Casimir bounds for Fe₄ as a square with coupled diagonals

All 4 sites are Fe³⁺ (s = 5/2). H = Σ J Sᵢ·Sⱼ over 6 bonds (model values, cm⁻¹):
J = 40 on 1–2, 1–4, 2–3, 3–4
J = 10 on 1–3, 2–4
Bound E₀, the lowest of its 1296 energies, by splitting H into solvable pieces.

Bounds are rounded outwards (lower ones down, upper ones up). Gaps come from the printed bounds.

If H is a sum of pieces, E₀ is at least the sum of their lowest eigenvalues. S(A) sums the spins on the sites A, so S(A)² = Σ s(s+1) + 2Σ Sᵢ·Sⱼ. Two such spins of sizes a and b, coupled to c (written a ⊗ b → c), have S(A)·S(B) = [c(c+1) − a(a+1) − b(b+1)]/2. Images are under the 8 symmetries generated by (2 4) and (1 2)(3 4).

Minimizing each bond, E₀ ≥ −4×40×(5/2)×(5/2 + 1) − 2×10×(5/2)×(5/2 + 1) = −1575. That would need S₁·S(2,3,4) = −3×8.75 = −26.25, below its minimum −21.25.

A star is a site with some of its neighbours. A linear program shares the couplings among stars:
  5 S₁·S(2,3,4) ≥ −5×(5/2)×(15/2 + 1) = −106.25; likewise S₂·S(1,3,4), S₃·S(1,2,4) and S₄·S(1,2,3)
  15 S₁·S(2,4) ≥ −15×(5/2)×(5 + 1) = −225; likewise S₂·S(1,3), S₃·S(2,4) and S₄·S(1,3)
Pairs in several pieces get their full J: 2×15 + 2×5 = 40 on 1–2; 2×5 = 10 on 1–3 (and pairs equivalent by symmetry). So E₀ ≥ −4×106.25 − 4×225 = −1325. No weights do better: ⟨Sᵢ·Sⱼ⟩ = −7.5 on 1–2, 1–4, 2–3, 3–4; −6.25 on 1–3, 2–4 obeys all such inequalities at this energy. But it makes S(1,2,3,4)² = 35 + 2×(−4×7.5 − 2×6.25) = −50, below its minimum 0.

Adding triangles and tetrahedra:
  5 S(1,2,3,4)² ≥ 0
  15 S₁·S(2,4) ≥ −15×(5/2)×(5 + 1) = −225; likewise S₂·S(1,3), S₃·S(2,4) and S₄·S(1,3)
Pairs in several pieces get their full J: 2×15 + 10 = 40 on 1–2 (and pairs equivalent by symmetry). Subtract the squares' s(s+1) terms, 20×8.75 = 175. So E₀ ≥ −4×225 − 175 = −1075.

Any state's mean energy bounds E₀ from above. A collinear state with 2, 4 down frustrates 1–3, 2–4 and gives −4×250 + 2×62.5 = −875. In a coupled state Sᵢ acts as gᵢS(A) (projection theorem), with g = 1 at first. Joining A to B adds the energy K times the product S(A)·S(B), where K = Σ J gᵢgⱼ over the bonds between them:
  Align S(1,3) to 5: g = 1/2, inner bonds 10×6.25 = 62.5.
  Align S(2,4) to 5: g = 1/2, inner bonds 10×6.25 = 62.5.
  S(1,3) with S(2,4), 5 ⊗ 5 → 0: product (0 − 30 − 30)/2 = −30, K = 4×40×(1/2)×(1/2) = 40, energy −1200.
So E₀ ≤ 2×62.5 − 1200 = −1075, with S = 0.

method | certified E₀ | relative gap to −1075.0
6 bonds | ≥ −1575.0 | 47%
+ 16 stars | ≥ −1325.0 | 23%
+ 5 triangles and tetrahedra | ≥ −1075.0 | 0
SDP, ⟨O†O⟩ ≥ 0 for O linear in the spins (2 moments, <0.1 s) | ≥ −1225.1 | 14%
SDP, O quadratic (8 moments, <0.1 s) | ≥ −1075.001 | <0.001%
collinear | ≤ −875.0 | 19%
coupled | ≤ −1075.0 | 0

The bounds meet: E₀ = −1075 cm⁻¹ exactly, and the coupled state minimizes every piece of the last split at once.